Moment hierarchy for the transverse-field Ising antiferromagnet on the bilayer kagome lattice, J = (1, 1), h = 0.8

Spins 1/2 with Pauli matrices X, Y, Z sit on the infinite bilayer kagome lattice. Its 2D cell has six sites (A1 to A6), and A2(0,1) is A2 shifted by (0,1) cells. Each cell's 15 bonds form two symmetry classes:
class 1, J₁ = 1: A1–A2, A1–A2(0,1), A1–A3, A1–A3(−1,1), A2–A3, A2–A3(−1,0), A4–A5, A4–A5(−1,1), A4–A6, A4–A6(0,1), A5–A6, A5–A6(1,0) (in a layer, making separate nets)
class 2, J₂ = 1: A1–A4, A2–A6, A3–A5 (rungs, making dimers)
H = Σ J ZᵢZⱼ − h Σ Xᵢ counts each bond once, with h = 0.8. Bound the ground-state energy per site, e.

Bounds and proved ranges are rounded outwards (lower ends down, upper ends up). Gaps and percentages come from the printed numbers.

Let z₁, z₂ be the means of ⟨ZZ⟩ over each class and x that of ⟨X⟩ over the sites. Then e = 2z₁ + 0.5 z₂ − 0.8 x. A site's X term anticommutes with its half of its bonds, of norm 2.5. Their squares add, so e ≥ −√(0.8² + 2.5²) ≥ −2.6249.

Any state bounds e from above. These repeat a unit along the given cell vectors, perhaps with commuting or disjoint gates on top, so that interval arithmetic can evaluate them on the infinite lattice.
optimized unit | repeated by | e ≤
six unentangled spins | (1,0) (0,1) | −1.3658
six spins with 15 commuting gates exp(−iθSᶻSᶻ), one a bond, in local axes | (1,0) (0,1) | −1.3985
one 12-site cluster | (1,0) (1,−2) | −1.4002
two 12-site clusters joined by eight 3-site gates | (2,−2) (1,1) | −1.4097

The matrix ⟨P†Q⟩ over any list of operators is positive semidefinite in every state. A ground state averaged over symmetries keeps its energy, so entries can be equated under translations and 24 point operations, and many vanish or coincide by spin symmetries and time reversal. Optimizing over the remaining entries, or moments, is a semidefinite program, whose dual certificate is verified in interval arithmetic. The list is centred on A1, with 1 included, and reach is the sum of an operator's sites' distances from the centre, in bonds. For example, with A1, A2, A4, A3 as sites 0 to 3, the matrix's real part includes
P \ Q | Z₀ | Z₁ | Z₂ | Z₃ | iY₀
Z₀ | 1 | z₁ | z₂ | z₁ | x
Z₁ | z₁ | 1 | ⟨Z₁Z₂⟩ | z₁ | 0
Z₂ | z₂ | ⟨Z₁Z₂⟩ | 1 | ⟨Z₁Z₂⟩ | 0
Z₃ | z₁ | z₁ | ⟨Z₁Z₂⟩ | 1 | 0
iY₀ | x | 0 | 0 | 0 | 1

rung | operators added (how many) | moments | e ≥ | relative gap to −1.4097 | uncertified z₁, z₂, x | seconds
1 | X, Y, Z to reach 1 (18); H's own bond strings to reach 1 (5) | 21 | −1.6584 | 18% | −0.45, −0.89, 0.39 | <0.1
2 | X, Y, Z to reach 2 (54); H's own bond strings to reach 5 (61) | 207 | −1.5301 | 8.5% | −0.33, −0.72, 0.63 | 0.1
3 | other Pauli strings on bonds to reach 2 (56) | 447 | −1.4549 | 3.2% | −0.32, −0.74, 0.57 | 0.3
4 | products of spins two steps apart to reach 2 (180) | 1397 | −1.4418 | 2.3% | −0.31, −0.74, 0.56 | 3
5 | X, Y, Z to reach 3 (120); other Pauli strings on bonds to reach 3 (184); products of spins two steps apart to reach 3 (288); three-spin products to reach 2 (270) | 6785 | −1.4345 | 1.8% | −0.31, −0.74, 0.55 | 100
Three-spin products live on connected triples.

Starting from rung 4's −1.4418, each group of operators is either dropped or extended by one shell, and the extensions' gains were used to choose rung 5:
operators | e ≥ if dropped | next reach (how many) | moments | e ≥ if extended
X, Y, Z | −1.4470 | 3 (120) | 1889 | −1.4411
H's own bond strings | −1.6097 | 6 (75) | 1531 | −1.4417
other Pauli strings on bonds | −1.4662 | 3 (184) | 2352 | −1.4397
products of spins two steps apart | −1.4549 | 3 (288) | 2337 | −1.4405
three-spin products | absent | 2 (270) | 2212 | −1.4390
Dropping H's own bond strings costs most, 0.1679 or 523% of that rung's gap. Of the extensions that were run, that of three-spin products gains most, 0.0028 or 8.7% of that rung's gap.

Rung 5 raises the −2.6249 found by hand to −1.4345, with a separate certificate that isn't printed. So −1.4345 ≤ e ≤ −1.4097, which is 0.0439 to 0.0687 below the unentangled state's −1.3658. Minimizing and maximizing a mean under rung 4 and e ≤ −1.4097 bounds it too.
symmetry-averaged mean | rung 5, uncertified | best trial state | proved range
z₁ | −0.313 | −0.311 | −0.333 to −0.271
z₂ | −0.743 | −0.752 | −0.880 to −0.547
x | 0.546 | 0.514 | 0.396 to 0.698
ZZ on A1–A5 (2 steps) | 0.301 | not run | 0.228 to 0.332
ZZ on A1–A2(1,0) (2 steps) | 0.154 | not run | −0.332 to 0.757
ZZ on A1–A1(1,0) (3 steps) | −0.065 | not run | −0.852 to 0.822
ZZ on A1–A5(−1,0) (3 steps) | −0.153 | not run | not run
ZZ on A1–A4(1,0) (4 steps) | 0.070 | not run | not run

At other values of h, rung 4 and a state with commuting gates, its repeating unit and angles chosen afresh for each row, give these bounds, beside the rung's uncertified means:
h | e ≥ | e ≤ | relative gap | z₁ | z₂ | x | ZZ on A1–A5
0.2 | −1.1901 | −1.1846 | 0.46% | −0.33 | −0.96 | 0.22 | 0.33
0.4 | −1.2515 | −1.2341 | 1.4% | −0.33 | −0.88 | 0.38 | 0.33
0.6 | −1.3380 | −1.3073 | 2.3% | −0.32 | −0.81 | 0.48 | 0.32
1 | −1.5596 | −1.5047 | 3.6% | −0.30 | −0.67 | 0.62 | 0.28
1.2 | −1.6894 | −1.6244 | 4.0% | −0.29 | −0.61 | 0.68 | 0.26
1.6 | −1.9802 | −1.9020 | 4.1% | −0.25 | −0.48 | 0.77 | 0.21